Four polarized electrons on a sphere around a monopole

Four polarized electrons move on a continuous sphere of radius R = 3 bohr, pierced evenly by five flux quanta (all Landau levels, no Zeeman term). In units of R and ħ²/mR², and with kinetic momenta π, H = Σ½πᵢ² + ΣV over six pairs, with V = 3/r along the chord r. E is the lowest level with L = 2.

Bounds are rounded outwards (lower ones down, upper ones up). Gaps come from the printed numbers.

Shells l = 5/2, 7/2, 9/2, 11/2, … have energies 1.25, 4.75, 9.25, 14.75, … This symmetry first occurs in the configuration (5/2)⁴, and has 1, 3, 7, 2, 4, 10, 1, … multiplets at kinetic energies 5, 8.5, 12, 13, 15.5, 16.5, 18.5, … So r ≤ 2 gives E ≥ 5 + 6 × 1.5 = 14.

In Legendre polynomials 1/r = ΣPₖ and r = 4/3 − (4/5)P₁ − (4/21)P₂ − (4/45)P₃ − (4/77)P₄ − … By exchange symmetry and angular momentum J, that state and the first of some other symmetries have these numbers of pairs.
pair | J | ⟨1/r⟩ = ⟨P₀⟩ + ⟨P₁⟩ + … | ⟨r⟩ | L = 2 | L = 0 | L = 4
(5/2)², antisymmetric | 0 | 1 − 5/7 + 5/14 − 5/42 + 1/42 + … = 6/11 | 24/13 | 1/3 | 4/3 | 1/3
(5/2)², antisymmetric | 2 | 1 − 23/49 + 1/28 + 29/588 − 1/84 + … = 325/539 | 1700/1001 | 8/3 | 5/3 | 5/3
(5/2)², antisymmetric | 4 | 1 + 5/49 − 5/28 − 95/1764 − 1/252 + … = 4199/4851 | 1292/1001 | 3 | 3 | 4
For L = 2, first order is 5 + 3 × (0.1818 + 1.6079 + 2.5968), so E ≤ 18.160. Bazley's V ≥ Π(ΠV⁻¹Π)⁻¹Π, with Π projecting on this configuration, puts 1/⟨r⟩ for ⟨1/r⟩, giving 5 + 3 × (0.1806 + 1.5702 + 2.3243) ≈ 17.225, but the untouched levels start at 8.5, so only that much is proved.

Projecting V + c on all products under a kinetic cut leaves the others above cut − 6c. For example 1/(V + 2) ≈ 0.227 − 0.0850P₁ − 0.0400P₂ − 0.0228P₃ − … Against Rayleigh–Ritz there, relative to the Coulomb shift 12.8:
cut | multiplets | c | lower | upper | gap | time
12 | 4 | 0 | 12.000 | 17.980 | 47% | 40 ms
15.5 | 13 | 0 | 15.500 | 17.881 | 19% | 80 ms
19 | 28 | 0.1 | 17.789 | 17.855 | 0.52% | 0.22 s
23.5 | 59 | 0.9 | 17.812 | 17.845 | 0.26% | 0.54 s
30 | 124 | 2 | 17.822 | 17.841 | 0.15% | 1.6 s
At the last cut c = 0 would give 17.817. Altogether 17.822 ≤ E ≤ 17.841. In the trial state's main configurations, the projected (and trial) state has weight 0.950 (0.947) in (5/2)⁴, 0.037 (0.038) in (5/2)³(7/2), 0.010 (0.011) in (5/2)²(7/2)², 0.002 (0.002) in (5/2)²(7/2)(9/2) and 0.001 (0.001) in (5/2)³(9/2), and its pairs average P₁ ≈ −0.229 (−0.229), P₂ ≈ −0.087 (−0.088) and P₃ ≈ 0.012 (0.012).

The same method encloses those other symmetries' lowest levels.
symmetry | first in | first order | lowest level | against E
L = 0 | (5/2)⁴ | 5 + 3 × (0.7273 + 1.0049 + 2.5968) ≈ 17.987 | [17.772, 17.809] | 0.013 to 0.069 below
L = 4 | (5/2)⁴ | 5 + 3 × (0.1818 + 1.0049 + 3.4624) ≈ 18.947 | [18.427, 18.454] | 0.586 to 0.632 above